Certified bond orders and charges of 9H-purine in the extended Hubbard model

The molecule is C₅H₄N₄, with the SMILES c1ncc2nc[nH]c2n1. Its nine heavy atoms, numbered in that order, have one π orbital each, and the 10 bonds are 1–2–…–9, 1–9 and 4–8. The Hamiltonian is H = −t Σ hᵢⱼ + Σ εᵢnᵢ + U Σ nᵢ↑nᵢ↓ + V Σ (nᵢ − zᵢ)(nⱼ − zⱼ), where hᵢⱼ = Σσ (c†ᵢσ cⱼσ + h.c.) hops along a bond. Here t = 1, U = 6 and V = 1 on the bonds, so energies are in units of t. The site energy εᵢ is −0.5 on nitrogens 2, 5 and 9, −4.5 on nitrogen 7, and 0 elsewhere. The core charge zᵢ is 2 on atom 7, and 1 elsewhere.

Consider the lowest state of this finite lattice model with 10 π electrons and total spin S = Sᶻ = 0, or the equal mixture if there are several. We bound its expectation values of 12 local operators X, such as h₅₆, n₇, n₁↑n₁↓ and S₅·S₆. A bond's order is ⟨hᵢⱼ⟩/2.

Bounds are rounded outwards (lower ones down, upper ones up, after a tiny safety margin that can shift even round values). Ratios and percentages come from the printed numbers.

The Hückel levels are −4.941, −2.233, −1.652, −1.228, −0.751, 0.679, 0.890, 1.220 and 2.015, so 10 free electrons close a shell below a gap of 1.430. Atom by atom, the frontier orbitals are (0.39, 0.12, −0.36, −0.39, 0.41, 0.49, −0.04, −0.34, 0.17) at −0.751 and (0.37, 0.12, −0.50, 0.23, 0.29, −0.56, 0.10, 0.06, −0.37) at 0.679. A Lanczos vector of spin 0 over 15,876 determinants shows that the lowest singlet has ⟨H⟩ ≤ −9.1321, against −8.1183 for the best determinant found, a correlation energy of 1.0138. So that singlet's ⟨X⟩ lies between the least and greatest values over all moments that obey its ceiling on ⟨H⟩, make ⟨A†B⟩ a positive semidefinite matrix, and have ⟨A†Z⟩ = 0 for Z = Σnᵢ − 10 and the total Sᶻ and S⁺. They are also invariant under spin rotations. A and B run over 1, cᵢσ, nᵢ, nᵢ↑nᵢ↓, cᵢ↑cᵢ↓ and the spins Sᵢ and the families below, together with adjoints, spin-rotated images and i ↔ j.

level | added | moments | ⟨H⟩ ≥ | room under the ceiling | room/correlation energy | seconds for all X
1 | nᵢ↓cᵢ↑ on the 9 atoms | 378 | −10.9324 | 1.8003 | 178% | 5.2
2 | c†ᵢσ cⱼσ′ and cᵢσ cⱼσ′ on the 10 bonds | 889 | −10.0322 | 0.9001 | 89% | 32
3 | Sᶻᵢcⱼ↑ + S⁻ᵢcⱼ↓ on the 10 bonds; nᵢcⱼ↑ on the 10 bonds | 1974 | −9.4930 | 0.3609 | 36% | 210
4 | stationarity conditions, ⟨[H, A†B]⟩ = 0, true of any eigenstate, for A and B of the form cᵢ↑ or nᵢ↓cᵢ↑ | 2062 | −9.4859 | 0.3538 | 35% | 240

Each end of each interval on ⟨X⟩ has its own verified certificate.

X | free electrons | level 1 | level 2 | level 3 | level 4 | trial state
h₁₂ | 1.281 | [−0.84, 2.00] | [−0.24, 1.83] | [0.163, 1.579] | [0.231, 1.323] | 0.873
h₁₉ | 1.334 | [−0.83, 2.00] | [−0.21, 1.84] | [0.211, 1.613] | [0.290, 1.341] | 0.972
h₂₃ | 1.335 | [−0.83, 2.00] | [−0.21, 1.85] | [0.221, 1.627] | [0.306, 1.347] | 0.983
h₅₆ | 1.678 | [−0.82, 2.00] | [−0.14, 1.89] | [0.365, 1.713] | [0.496, 1.358] | 1.186
h₆₇ | 0.558 | [−0.84, 1.79] | [−0.37, 1.44] | [0.039, 1.149] | [0.296, 0.973] | 0.594
h₅₆ − h₆₇ | 1.120 | [−1.93, 2.34] | [−0.96, 1.81] | [−0.403, 1.386] | [−0.192, 0.927] | 0.592
n₁ | 0.860 | [0.34, 1.66] | [0.58, 1.42] | [0.749, 1.223] | [0.872, 1.114] | 0.980
n₇ | 1.904 | [0.98, 2.01] | [1.21, 2.01] | [1.470, 1.983] | [1.577, 1.915] | 1.832
n₁↑n₁↓ | 0.185 | [−0.01, 0.68] | [−0.01, 0.44] | [0.001, 0.263] | [0.028, 0.196] | 0.073
n₇↑n₇↓ | 0.906 | [0.04, 1.01] | [0.24, 1.01] | [0.483, 0.983] | [0.581, 0.917] | 0.835
S₅·S₆ | −0.264 | [−0.75, 0.75] | [−0.74, 0.25] | [−0.691, −0.011] | [−0.624, −0.030] | −0.517
S₇·S₈ | −0.023 | [−0.67, 0.67] | [−0.44, 0.13] | [−0.251, 0.057] | [−0.209, 0.043] | −0.038

No level proves that bond 5–6 has a higher order than 6–7, that the interaction lowers ⟨n₁↑n₁↓⟩, that the interaction lowers ⟨S₅·S₆⟩ or that atom 1 has a positive π charge, as in the trial state. Subtracting level 4's intervals of h₅₆ and h₆₇ would give [−0.477, 1.062], 1.38 times as wide as bounding the difference itself. Stationarity narrows the intervals by 13% for S₅·S₆ up to 49% for n₁.

A worse trial state raises the ceiling. At level 3 the interval for h₆₇ then grows like this:

ceiling raised by | room | interval | width/√room
0 | 0.3609 | [0.039, 1.149] | 1.8
0.4 | 0.7609 | [−0.280, 1.356] | 1.9
1 | 1.3609 | [−0.612, 1.573] | 1.9
5 | 5.3609 | [−1.691, 2.001] | 1.6

From the first row to the third, the width goes as the room to the power 0.51, near the ½ expected if the least energy at fixed ⟨X⟩ is quadratic in ⟨X⟩.